A one-dimensional cluster A₂B with contact forces

The real line holds two bosons A of mass 5 and one particle B of mass 9. H = Σpᵢ²/2mᵢ + Σgᵢⱼδ(xᵢ − xⱼ) over three pairs (ħ = 1), where g(AA) = −1 and g(AB) = −1. Is A₂B stable, and where is the bottom E of its spectrum?

Decimal bounds, including those on the margin of stability, are rounded outwards (lower ones down, upper ones up). Percentages come from the printed bounds.

A pair of reduced mass μ has the cusp exp(−κ|x|), with κ = −μg: κ(AA) = 1 × 5/2 = 5/2 and κ(AB) = 1 × 45/14 = 45/14. So A₂ is bound at −½ × 5/2 × 1 = −5/4 and AB is bound at −½ × 45/14 × 1 = −45/28.

Hall–Post: the internal kinetic energy is the sum of the pairs' relative ones with weights (mᵢ + mⱼ)/19, and each weight divides that pair's energy. That gives E ≥ −(5/4)/(10/19) − 2 × (45/28)/(14/19) = −2641/392 ≥ −6.7373.

Barta: E is at least the least Hψ/ψ of any positive ψ. The product ψ of the three cusps cancels every δ, and decays in each gap at the rate a = Σκ of the pairs spanning it. With vᵢ = −∂ᵢ ln ψ/mᵢ, the two orderings up to reflection have
ordering | a | v | Hψ/ψ = −Σ½mv² | probability
AAB | 40/7, 45/7 | −8/7, −1/7, 5/7 | −160/49 − 5/98 − 225/98 = −275/49 | 16/25
ABA | 40/7, 40/7 | −8/7, 0, 8/7 | −160/49 − 160/49 = −320/49 | 9/25
The least value, in ABA, proves E ≥ −320/49 ≥ −6.5307. The probabilities go as 1/Πa, halved for ABA with no separate mirror image, and averaging gives E ≤ −208/35 ≤ −5.9428.

The v need not be a gradient. Squaring ∂ᵢ + mᵢvᵢ proves E ≥ −max Σ½mv² whenever the separation speeds of two neighbours, before and after their exchange, add up to at least −2g: 2 for AA and 2 for AB. The optimum rounds to this, with v reversed and negated in mirror images.
ordering | v | Σ½mv²
AAB | −1.17, −0.17, 0.74 | 5.9587
ABA | −1.09, 0, 1.09 | 5.9405
In AAB, for instance, AA has 2 × 1 = 2 and AB has 0.91 + 1.09 = 2 with ABA. Hence E ≥ −5.9587.

For an upper bound, let the rate in a gap depend freely on the two groups that it separates: a = 5.7 for A–AB and 6.6 for B–A₂.
ordering | probability | v | Σ½mv² | contacts Σga
AAB | 0.6333 | −1.14, −0.18, 11/15 | 5.750 | −5.7 − 6.6 = −12.3
ABA | 0.3667 | −1.14, 0, 1.14 | 6.498 | −5.7 − 5.7 = −11.4
The unrounded entries give E ≤ −5.9457, and sums of 3, 8 and 24 such functions, with identical particles told apart and then symmetrized, give −5.9476, −5.9481 and −5.9483 (0.48 s).

Against E ≤ −5.9483, relative gaps are 13% for Hall–Post, 9.8% for Barta and 0.059% for the unrounded v, whose bound is −5.9518 (6 ms). Uncertified, the optimum's multipliers (and the trial state) give probability 0.620 (0.628) to AAB and 0.380 (0.372) to ABA, while ⟨δ⟩ is 3.62 (3.60) for AA and 4.14 (4.15) for AB.

Thresholds are −45/28 for A + AB and −5/4 for B + A₂. So A₂B is stable, by at least 4.3411 and at most 4.3447, against A + AB.